Is there a gap in a qutrit chain with the move 10 ↔ 20?

Each site of an infinite chain has the states |0⟩, |1⟩, |2⟩, and H = Σhᵢ, where hᵢ acts on 2 consecutive sites as P₁ + P₂, with orthogonal projectors on
P₁: 3|10⟩ − 2|20⟩
P₂: |01⟩
Bound Δ, the infimum of the positive spectrum over all finite defects and domain walls between zero-energy states.

All bounds are rounded outwards (lower ones down, upper ones up). The percentage width comes from the printed bounds.

The moves conserve the count N(1) + N(2). Up to period 3, the repeating patterns on which no term acts are 0, 1, 2, 12, 112 and 122.

Upper bounds. H maps a finite defect in such patterns only to other shapes and positions of it, and any positive level among these is at least Δ. A search of thousands of defects for low levels gave these examples:
- …000 10 111… and …000 20 111… form a closed class, which stays in place. On it 13H = [[35,−6], [−6,17]]. Here the lowest level is (26 − 3√13)/13 ≤ 1.168.
- …000 111… cannot move. On it H = 1.
- …000 1 000… and …000 2 000… form a closed class, which stays in place. On it 13H = [[22,−6], [−6,4]]. Here the lowest level is (13 − 3√13)/13 ≤ 0.167950.

On 3 sites, h₁+h₂ splits the strings on which it acts into connected classes:
001 (and 2 more with this spectrum): 1
010 020: [[22,−6], [−6,4]]/13, characteristic polynomial 13x² − 26x + 4, eigenvalues (13 − 3√13)/13, (13 + 3√13)/13
100 200 (and 3 more with this spectrum): [[9,−6], [−6,4]]/13, eigenvalues 0, 1
101 201: [[22,−6], [−6,17]]/13, eigenvalues 1, 2

A short certificate, checked exactly, is M = {h₁,h₂} + ΣᵢΣ_P aᵢ(P) Pᵢ ≥ 0, where h = ΣP:
projector | a₁, a₂ | 1 − Σa
P₁ | 0.01, 0.84 | 0.15
P₂ | 0.84, 0.01 | 0.15
The anticommutators have total weight 1 at distance 1, as in H², and farther terms commute and have products ≥ 0. So the translates of M add up to at most H² − 0.15H, and Δ ≥ 0.15. On each class of connected states on which a term acts, M is
001: 1/100
010 020: [[912,−276], [−276,84]]/325, eigenvalues 0.00134, 3.06
011 (and 1 more with this spectrum): 21/25
100 200 (and 1 more with this spectrum): [[9,−6], [−6,4]]/1300, eigenvalues 0, 1/100
101 201: [[1822,−1206], [−1206,817]]/1300, eigenvalues 1/100, 101/50
110 120 (and 1 more with this spectrum): [[189,−126], [−126,84]]/325, eigenvalues 0, 21/25

Lower bounds. Let εₘ be the least nonzero level of m consecutive terms with open ends. Terms more than 1 apart commute, so their products are ≥ 0, and ‖h‖ ≤ 1. Squaring the block and adding its translates, as Knabe did, then gives Δ ≥ (mεₘ − 1)/(m − 1). Gosset and Mozgunov's weights j(m + 1 − j) on the terms give (ε₇ − 1/12) at m = 7. More flexibly, a semidefinite program makes Σᵢⱼhᵢhⱼ/(m − |i − j|) − γΣhᵢ/m + Y⊗1 − 1⊗Y ≥ 0 on the block, where Y acts on the excited states of m − 1 terms, within each class of strings that they connect. Over all translates Y cancels and only distant products are missing, so H² ≥ γH and Δ ≥ γ.
m | largest matrix | εₘ ≥ | in the class of | Knabe | Gosset–Mozgunov | unknowns in Y | γ | seconds
2 | 2 | 0.1679 | 010 | none | none | 2 | 0.167949 | 0.03
3 | 4 | 0.1679 | 0010 | none | none | – | not run | 0.02
4 | 4 | 0.1679 | 00010 | none | none | – | not run | 0.04
5 | 8 | 0.1679 | 000010 | none | 0.0273 | – | not run | 0.09
6 | 8 | 0.1679 | 0000010 | 0.00148 | 0.0630 | – | not run | 0.2
7 | 16 | 0.1679 | 00000010 | 0.0292 | 0.0845 | – | not run | 0.5

What mattered at m = 2. Each version of that inequality is limited by a worst block state (uncertified), whose products at distance 0, 1, … add up to about the best γ, in units of its energy.
version | % of its energy in the leading parts of h | products by distance | γ
Y = 0 | P₁: 50, P₂: 50 | 1.000, −1.664 | none
full | P₁: 50, P₂: 50 | 1.000, −0.832 | 0.167949

So 0.167949 ≤ Δ ≤ 0.167950, a width of under 0.001% of the upper bound.